Replacing an exponential by a rational function for a Gaussian well in four dimensions

(a) A particle in four dimensions has H = −∇² + V with V = −80e^(−r²) (ħ²/2m = 1). E₀ is its lowest energy. Enclose E₀ using only rational arithmetic for the lower bound.
(b) E₀ is its lowest energy with angular momentum ℓ = 1. The rest is as in (a).
(c) E₀ is its lowest energy with angular momentum ℓ = 3. The rest is as in (a).

Bounds are rounded outwards (lower ones down, upper ones up). Gaps and percentages come from the rounded numbers as printed.

(a) The ground state has no node, so work among radial states. Here ∇²ψ = ψ″ + 3ψ′/r, with weight r³.

For real W(r), integrating ‖ψ′ + Wψ‖² by parts gives H = A†A + U, with A = d/dr + W and U = V + div W − W², where div W = W′ + 3W/r (it is enough to treat ψ that vanish near r = 0). As A†A ≥ 0, E₀ ≥ inf U, and a number lies under U if the difference can be written with no negative term. Cutting the series of e^(r²) makes the well deeper, so V may be replaced by a rational function under it.

With V ≥ −80/(1 + r²) and W = 15r/(r² + 2),
  div W − W² = −15(13r² − 8)/(r² + 2)²
  (r² + 1)(r² + 2)²(U + 50) = 50r⁶ − 25r⁴ + 5r² = 50r²(r² − 1/4)² + 15r²/8 ≥ 0
so E₀ ≥ −50.

With V ≥ −80/(1 + r² + r⁴/2) and W = 17r/(r² + 2),
  div W − W² = −17(15r² − 8)/(r² + 2)²
  (r² + 2)²(r⁴ + 2r² + 2)(U + 145/3) = 145r⁸/3 + 35r⁶ + 428r⁴/3 − 314r²/3 + 56/3 = (r² − 1/3)²(145r⁴/3 + 66r² + 168) + 11r⁶/9 + 359r⁴/27 ≥ 0
so E₀ ≥ −145/3 > −48.34.

With V ≥ −80/(1 + r² + r⁴/2 + r⁶/6) and W = 33r/(2(r² + 2)),
  div W − W² = −33(29r² − 16)/(4(r² + 2)²)
  (r² + 2)²(r⁶ + 3r⁴ + 6r² + 6)(U + 722/15) = 722r¹⁰/15 + 5861r⁸/60 + 28391r⁶/60 + 5021r⁴/10 − 2531r²/10 + 136/5 = (r² − 1/5)²(722r⁶/15 + 35081r⁴/300 + 945r²/2 + 680) + 68299r⁶/1500 + 48169r⁴/7500 ≥ 0
so E₀ ≥ −722/15 > −48.14.

Upper bound. With the true V, ψ = e^(−ar²/2) has ⟨H⟩ = 2a − 80(a/(a + 1))², least near a = 7.39. For a = 15/2, E₀ ≤ 15 − 80(15/17)² = −13665/289 < −47.28.

So −48.14 ≤ E₀ ≤ −47.28, a gap of 5.9% of the kinetic energy (14.7). Numerically (uncertified) E₀ ≈ −47.334. On the same scale the lower bounds −50.00, −48.34 and −48.14 miss it by 18%, 6.8% and 5.5%, and the upper by 0.37%.

(b) Writing ψ = rYf(r), with Y a spherical harmonic, makes f a radial function in 6 dimensions, with ∇²f = f″ + 5f′/r and weight r⁵.

For real W(r), integrating ‖f′ + Wf‖² by parts gives H = A†A + U, with A = d/dr + W and U = V + div W − W², where div W = W′ + 5W/r (it is enough to treat f that vanish near r = 0).

With V ≥ −80/(1 + r²) and W = 14r/(r² + 2),
  div W − W² = −28(5r² − 6)/(r² + 2)²
  (r² + 1)(r² + 2)²(U + 38) = 38r⁶ − 30r⁴ + 12r² = 38r²(r² − 15/38)² + 231r²/38 ≥ 0
so E₀ ≥ −38.

With V ≥ −80/(1 + r² + r⁴/2) and W = 16r/(r² + 2),
  div W − W² = −192(r + 1)(r − 1)/(r² + 2)²
  (r² + 2)²(r⁴ + 2r² + 2)(U + 205/6) = 205r⁸/6 + 13r⁶ + 379r⁴/3 − 280r²/3 + 52/3 = (4900/39)(r² − 13/35)² + 205r⁸/6 + 13r⁶ + 9r⁴/13 ≥ 0
so E₀ ≥ −205/6 > −34.17.

With V ≥ −80/(1 + r² + r⁴/2 + r⁶/6) and W = 33r/(2(r² + 2)),
  div W − W² = −33(25r² − 24)/(4(r² + 2)²)
  (r² + 2)²(r⁶ + 3r⁴ + 6r² + 6)(U + 673/20) = 673r¹⁰/20 + 293r⁸/10 + 6391r⁶/20 + 1449r⁴/5 − 3543r²/10 + 378/5 = (r² − 3/8)²(673r⁶/20 + 4363r⁴/80 + 5216r²/15 + 2688/5) + 30673r⁶/3840 + 27293r⁴/5120 ≥ 0
so E₀ ≥ −673/20 = −33.65.

Upper bound. With the true V, f = e^(−ar²/2) has ⟨H⟩ = 3a − 80(a/(a + 1))³, least near a = 6.80. For a = 7, E₀ ≤ 21 − 80(7/8)³ = −1043/32 < −32.59.

So −33.65 ≤ E₀ ≤ −32.59, a gap of 5.2% of the kinetic energy (20.2). Numerically (uncertified) E₀ ≈ −32.714. On the same scale the lower bounds −38.00, −34.17 and −33.65 miss it by 26%, 7.2% and 4.6%, and the upper by 0.61%.

(c) Writing ψ = r³Yf(r), with Y a spherical harmonic, makes f a radial function in 10 dimensions, with ∇²f = f″ + 9f′/r and weight r⁹.

For real W(r), integrating ‖f′ + Wf‖² by parts gives H = A†A + U, with A = d/dr + W and U = V + div W − W², where div W = W′ + 9W/r (it is enough to treat f that vanish near r = 0).

With V ≥ −80/(1 + r²) and W = 13r/(r² + 2),
  div W − W² = −65(r − 2)(r + 2)/(r² + 2)²
  (r² + 1)(r² + 2)²(U + 19) = 19r⁶ − 50r⁴ + 27r² + 16 = (r² − 3/2)²(19r² + 7) + 21r²/4 + 1/4 ≥ 0
so E₀ ≥ −19.

With V ≥ −80/(1 + r² + r⁴/2) and W = 15r/(r² + 2),
  div W − W² = −15(7r² − 20)/(r² + 2)²
  (r² + 2)²(r⁴ + 2r² + 2)(U + 115/11) = 115r⁸/11 − 465r⁶/11 + 840r⁴/11 − 910r²/11 + 480/11 = (r² − 3/2)²[(135/88)(r² − 32/9)² + 785r⁴/88] + 95r⁴/132 ≥ 0
so E₀ ≥ −115/11 > −10.46.

With V ≥ −80/(1 + r² + r⁴/2 + r⁶/6) and W = 31r/(2(r² + 2)),
  div W − W² = −155(3r² − 8)/(4(r² + 2)²)
  (r² + 2)²(r⁶ + 3r⁴ + 6r² + 6)(U + 69/8) = 69r¹⁰/8 − 447r⁸/8 + 151r⁶ + 459r⁴/4 − 687r²/2 + 147 = (r² − 3/4)²[(69/8)r²(r² − 229/92)² + 41663r²/1472 + 784/3] + 35r⁴/192 + 5161r²/2048 ≥ 0
so E₀ ≥ −69/8 > −8.63.

Upper bound. With the true V, f = e^(−ar²/2) has ⟨H⟩ = 5a − 80(a/(a + 1))⁵, least near a = 5.35. For a = 5, E₀ ≤ 25 − 80(5/6)⁵ = −3475/486 < −7.15.

So −8.63 ≤ E₀ ≤ −7.15, a gap of 5.7% of the kinetic energy (25.9). Numerically (uncertified) E₀ ≈ −7.593. On the same scale the lower bounds −19.00, −10.46 and −8.63 miss it by 44%, 11% and 4.0%, and the upper by 1.7%.